The ground-state spin of spins 1/2 and 1 on a 16-site fragment of the triangular lattice

Sites 1, 2, 9, 14, 15, 16 have spin s = 1; sites 3…8, 10, 11, 12, 13 have spin s = 1/2. H = Σ J Sᵢ·Sⱼ over 27 bonds:
J = 1 on the path 1–2–…–5, the path 9–10–…–14, 1–3, 3–5, 4–6, 4–7, 5–7, 5–8, 6–7, 6–10, 6–11, 7–8, 7–11, 7–12, 8–12, 8–13, 9–15, 10–15, 13–16, 14–16
Without diagonalizing, which total spin from 0 to 11 has the least energy E(S)? M is the total Sᶻ.

Bounds are rounded outwards (lower ones down, upper ones up). Differences and the percentage come from the printed bounds.

Lieb–Mattis fails on the loop 1–2–3–1, with its 3 antiferromagnetic bonds. A best collinear state turns 2, 3, 6, 7, 8, 9, 14 down and frustrates 9 bonds, for an energy −10.5 + 2×3 = −4.5 and |M| = 1. Others tie with it at |M| = 0 and 2.

S(A) sums the spins on the sites A, and a ⊗ b → c gives the sizes of two spins and of their sum. In a coupled state Sᵢ acts as gᵢS(A) (projection theorem), with g = 1 at first. Joining A to B adds the energy K times the product S(A)·S(B), where K = Σ J gᵢgⱼ over the bonds between them:
  Align S(7,13) to 1: g = 1/2.
  Align S(8,12) to 1: g = 1/2, inner bonds 1×0.25 = 0.25.
  S₃ with S₅, 1/2 ⊗ 1/2 → 0: product (0 − 0.75 − 0.75)/2 = −0.75, K = 1, energy −0.75.
  S₉ with S₁₅, 1 ⊗ 1 → 0: product (0 − 2 − 2)/2 = −2, K = 1, energy −2.
  S₁₀ with S₁₁, 1/2 ⊗ 1/2 → 0: product (0 − 0.75 − 0.75)/2 = −0.75, K = 1, energy −0.75.
  S(7,13) with S(8,12), 1 ⊗ 1 → 0: product (0 − 2 − 2)/2 = −2, K = 4×1×(1/2)×(1/2) = 1, energy −2.
  S₁₄ with S₁₆, 1 ⊗ 1 → 0: product (0 − 2 − 2)/2 = −2, K = 1, energy −2.
  S₁ with S₂, 1 ⊗ 1 → 0: product (0 − 2 − 2)/2 = −2, K = 1, energy −2.
  S₄ with S₆, 1/2 ⊗ 1/2 → 0: product (0 − 0.75 − 0.75)/2 = −0.75, K = 1, energy −0.75.
So min E ≤ 0.25 − 3×0.75 − 4×2 = −10, with S = 0. A matrix-product state certifies E(0) ≤ −10.181. Any sector with a lower bound above that is out.

Split H − 1.5M into solvable pieces, whose minima add up to a lower bound. M′ is a piece's own M:
  0.8 S₄·S₆ − 0.8M′ is least at 1/2 ⊗ 1/2 → 0: 0.8×(−0.75) − 0.8×0 = −0.6; likewise S₅·S₈ and S₁₁·S₁₂
  0.08 S₇·S(4,5,6,11) − 0.2M′ is least at 1/2 ⊗ 2 → 3/2: 0.08×(−1.5) − 0.2×(3/2) = −0.42; likewise S₇·S(4,5,8,12) and S₇·S(6,8,11,12)
  0.64 S₇·S(4,5,6,8,11,12) is least at 1/2 ⊗ 3 → 5/2: 0.64×(−2) = −1.28
  0.5 S(1,2,3)² − 1.5M′ is least at spin 1/2: 0.5×0.75 − 1.5×(1/2) = −0.375; likewise S(9,10,15)² and S(13,14,16)²
  0.5 S(3,4,5)² is least at spin 1/2: 0.5×0.75 = 0.375; likewise S(6,10,11)² and S(8,12,13)²
  0.1 S(4,6,7)² − 0.3M′ is least at spin 1/2: 0.1×0.75 − 0.3×(1/2) = −0.075; likewise S(5,7,8)² and S(7,11,12)²
Bonds in several pieces get their full J: 0.8 + 0.2 = 1 on 4–6; 0.64 + 0.2 + 2×0.08 = 1 on 4–7 (and bonds equivalent by symmetry). The pieces' fields total 1.5 on 1, 2, 3, 9, 10, 13, 14, 15, 16; 0.8 + 0.3 + 2×0.2 = 1.5 on 4, 5, 6, 8, 11, 12; 3×0.3 + 3×0.2 = 1.5 on 7. Subtract the squares' s(s+1) terms, 11.175. The sum is −3×0.6 − 3×0.42 − 1.28 − 3×0.375 + 3×0.375 − 3×0.075 − 11.175 = −15.74, so at M = S, E(S) ≥ −15.74 + 1.5S. That reaches −10.181 at S ≈ 3.71, and excludes S ≥ 4.

A moment bound minimizes ⟨H⟩ requiring only ⟨O†O⟩ ≥ 0 for spin polynomials O of a given degree (at degree 3, scalars and vectors on connected sites), and that S² acts as S(S+1) in the moments used. Optimality adds two facts about a sector's lowest state: ⟨[H, Sᵢ·Sⱼ×Sₖ]⟩ = 0, and ⟨[O, [H, O]]⟩ ≥ 0 for O = Σ c Sᵢ·Sⱼ. Certified bounds on E(S) (costs are for S = 0), with a dash where one wasn't run:
S | multiplets | degree 1 (18 moments, <0.1 s) ≥ | degree 2 (518, 0.5 s) ≥ | + optimality (518, 0.8 s) ≥ | + degree 3 (1378, 3 s) ≥ | trial ≤
0 | 8025 | −13.626 | −10.620 | −10.567 | −10.196 | −10.181
1 | 20,979 | −13.867 | −10.531 | −10.478 | −10.045 | −9.968
2 | 26,490 | −13.818 | −10.086 | – | – | –
3 | 24,312 | −13.542 | −9.269 | – | – | –
The spins not listed are already excluded.

Degree 1 removes none; degree 2 removes S = 2 and 3; optimality removes none; degree 3 removes S = 1. E(0) is enclosed to 0.015 (0.15% of 10.181). So the ground state has S = 0. The lowest level of another spin lies between −10.086 + 10.181 = 0.095 and −9.968 + 10.196 = 0.228 higher.

Uncertified, symmetrized ⟨Sᵢ·Sⱼ⟩ at S = 0 in the last relaxation (trial state in brackets), for one bond of each symmetry class: −2.00 (−2.00) on 1–2, −0.002 (0.00) on 1–3, −0.38 (−0.39) on 3–4, 0.04 (0.06) on 4–5, −0.33 (−0.33) on 4–6, −0.17 (−0.17) on 4–7.